Moment hierarchy for the transverse-field Ising antiferromagnet on the J₁–J₂–J₃ simple cubic lattice, J = (1, 0.6, 0.5), h = 4

Spins 1/2 with Pauli matrices X, Y, Z sit on the infinite J₁–J₂–J₃ simple cubic lattice. Its 3D cell has one site (A), and A(1,0,0) is A shifted by (1,0,0) cells. Each cell's 13 bonds form three symmetry classes:
class 1, J₁ = 1: A–A(1,0,0), A–A(0,1,0), A–A(0,0,1) (first neighbours, making a connected net)
class 2, J₂ = 0.6: A–A(1,1,0), A–A(1,−1,0), A–A(1,0,1), A–A(1,0,−1), A–A(0,1,1), A–A(0,1,−1) (second neighbours, making separate nets)
class 3, J₃ = 0.5: A–A(1,1,1), A–A(1,1,−1), A–A(1,−1,1), A–A(1,−1,−1) (third neighbours, making separate nets)
H = Σ J ZᵢZⱼ − h Σ Xᵢ counts each bond once, with h = 4. Bound the ground-state energy per site, e.

Bounds and proved ranges are rounded outwards (lower ends down, upper ends up). Gaps and percentages come from the printed numbers.

Let z₁, z₂, z₃ be the means of ⟨ZZ⟩ over each class and x that of ⟨X⟩ over the sites. Then e = 3z₁ + 3.6 z₂ + 2z₃ − 4x. Squares give a first bound. Products are symmetrized, so that anticommuting strings cancel, and a string outside H is bounded by ±1.
Call A site 0 and A(1,0,0), A(−1,0,0), A(0,1,0), A(0,−1,0), A(0,0,1), A(0,0,−1), A(1,1,0), A(1,−1,0), A(−1,1,0), A(−1,−1,0), A(1,0,1), A(1,0,−1), A(−1,0,1), A(−1,0,−1), A(0,1,1), A(0,1,−1), A(0,−1,1), A(0,−1,−1), A(1,1,1), A(1,1,−1), A(1,−1,1), A(1,−1,−1), A(−1,1,1), A(−1,1,−1), A(−1,−1,1), A(−1,−1,−1) sites 1 to 26, with T₁ = Z₀Z₁+Z₀Z₂+Z₀Z₃+Z₀Z₄+Z₀Z₅+Z₀Z₆, T₂ = Z₀Z₇+Z₀Z₈+Z₀Z₉+Z₀Z₁₀+Z₀Z₁₁+Z₀Z₁₂+Z₀Z₁₃+Z₀Z₁₄+Z₀Z₁₅+Z₀Z₁₆+Z₀Z₁₇+Z₀Z₁₈, T₃ = Z₀Z₁₉+Z₀Z₂₀+Z₀Z₂₁+Z₀Z₂₂+Z₀Z₂₃+Z₀Z₂₄+Z₀Z₂₅+Z₀Z₂₆ and T₄ = X₀. For V = −1.34 − 0.1 T₁ − 0.06 T₂ − 0.04 T₃ + T₄,
  0 ≤ V² = 1.7956 + 0.268 T₁ + 0.1608 T₂ + 0.1072 T₃ − 2.68 T₄ + 0.01 T₁² + 0.012 T₁T₂ + 0.008 T₁T₃ − 0.2 T₁T₄ + 0.0036 T₂² + 0.0048 T₂T₃ − 0.12 T₂T₄ + 0.0016 T₃² − 0.08 T₃T₄ + T₄².
On average T₁ = 6z₁, T₂ = 12z₂, T₃ = 8z₃, T₄ = x, T₁² ≤ 12 + 24z₂, T₁T₂ ≤ 24 + 24z₁ + 24z₃, T₁T₃ ≤ 24 + 24z₂, T₁T₄ = 0, T₂² ≤ 96 + 48z₂, T₂T₃ ≤ 72 + 24z₁, T₂T₄ = 0, T₃² ≤ 64, T₃T₄ = 0 and T₄² = 1, so 2.0112 z₁ + 2.5344 z₂ + 1.1456 z₃ − 2.68 x ≥ −4.1892.
Multiplying by 125/88 gives e ≥ −5.95057 + R, with the remainder R = 0.14319 z₁ + 0.37273 z₃ − 0.19319 x (rounded away from zero). Since z₁ ≥ −1, z₃ ≥ −1 and x ≤ 1, R ≥ −0.70911. So e ≥ −6.6597.

Any state bounds e from above. These repeat a unit along the given cell vectors, perhaps with commuting or disjoint gates on top, so that interval arithmetic can evaluate them on the infinite lattice.
optimized unit | repeated by | e ≤
two unentangled spins | (1,0,0) (0,1,0) (0,0,2) | −4.0181
two spins with 26 commuting gates exp(−iθSᶻSᶻ), one a bond, in local axes | (1,0,0) (0,1,0) (0,0,2) | −4.2034
one 16-site cluster | (2,−1,2) (1,2,0) (1,−1,−2) | −4.1119
one 16-site cluster joined by four 4-site gates | (2,−2,0) (1,1,2) (1,1,−2) | −4.1544

The matrix ⟨P†Q⟩ over any list of operators is positive semidefinite in every state. A ground state averaged over symmetries keeps its energy, so entries can be equated under translations and 48 point operations, and many vanish or coincide by spin symmetries and time reversal. Optimizing over the remaining entries, or moments, is a semidefinite program, whose dual certificate is verified in interval arithmetic. The list is centred on A, with 1 included, and reach is the sum of an operator's sites' distances from the centre, in bonds. For example, with A, A(1,0,0), A(1,1,0), A(1,1,1) as sites 0 to 3, the matrix's real part includes
P \ Q | Z₀ | Z₁ | Z₂ | Z₃ | iY₀
Z₀ | 1 | z₁ | z₂ | z₃ | x
Z₁ | z₁ | 1 | z₁ | z₂ | 0
Z₂ | z₂ | z₁ | 1 | z₁ | 0
Z₃ | z₃ | z₂ | z₁ | 1 | 0
iY₀ | x | 0 | 0 | 0 | 1

rung | operators added (how many) | moments | e ≥ | relative gap to −4.2034 | uncertified z₁, z₂, z₃, x | seconds
1 | X, Y, Z to reach 1 (81); H's own bond strings to reach 1 (26) | 49 | −4.3163 | 2.7% | −0.03, −0.07, −0.14, 0.92 | <0.1
2 | other Pauli strings on bonds to reach 1 (208) | 106 | −4.3040 | 2.4% | −0.03, −0.07, −0.12, 0.93 | 0.2
3 | X, Y, Z to reach 2 (375); H's own bond strings to reach 2 (158) | 835 | −4.2392 | 0.85% | −0.05, −0.04, −0.07, 0.95 | 6
Here and below, a list inherits the bound of any list that it contains, where that is higher than its own solve gave.

Starting from rung 2's −4.3040, each group of operators is either dropped or extended by one shell, and the extensions' gains were used to choose rung 3:
operators | e ≥ if dropped | next reach (how many) | moments | e ≥ if extended
X, Y, Z | −4.3255 | 2 (375) | 537 | −4.2392
H's own bond strings | −4.3040 | 2 (158) | 390 | −4.3039
other Pauli strings on bonds | −4.3163 | not run | – | –
Dropping X, Y, Z costs most, 0.0215 or 21% of that rung's gap. Of the extensions that were run, that of X, Y, Z gains most, 0.0648 or 64% of that rung's gap.

Rung 3 raises the −6.6597 worked out above to −4.2392, with a separate certificate that isn't printed. So −4.2392 ≤ e ≤ −4.2034, which is 0.1853 to 0.2211 below the unentangled state's −4.0181. Minimizing and maximizing a mean under rung 2 and e ≤ −4.2034 bounds it too.
symmetry-averaged mean | rung 3, uncertified | best trial state | proved range
z₁ | −0.046 | −0.058 | −0.167 to 0.093
z₂ | −0.044 | −0.024 | −0.152 to 0.068
z₃ | −0.072 | −0.029 | not run
x | 0.949 | 0.971 | 0.794 to 0.989
ZZ on A–A(2,0,0) (2 steps) | 0.059 | not run | −0.094 to 0.422
ZZ on A–A(2,1,0) (2 steps) | 0.026 | not run | −0.086 to 0.159

At other values of h, rung 2 and a state with commuting gates, its repeating unit and angles chosen afresh for each row, give these bounds, beside the rung's uncertified means:
h | e ≥ | e ≤ | relative gap | z₁ | z₂ | z₃ | x | ZZ on A–A(2,0,0)
1 | −2.3191 | −2.3145 | 0.20% | 0.31 | −0.31 | −0.94 | 0.25 | 0.94
2 | −2.7120 | −2.6690 | 1.6% | 0.21 | −0.24 | −0.69 | 0.55 | 0.71
3 | −3.4121 | −3.2923 | 3.6% | 0.04 | −0.12 | −0.30 | 0.83 | 0.35
5 | −5.2491 | −5.1785 | 1.4% | −0.04 | −0.05 | −0.08 | 0.96 | 0.13
6 | −6.2129 | −6.1593 | 0.87% | −0.04 | −0.04 | −0.06 | 0.97 | 0.10
8 | −8.1659 | −8.1314 | 0.42% | −0.04 | −0.03 | −0.04 | 0.98 | 0.07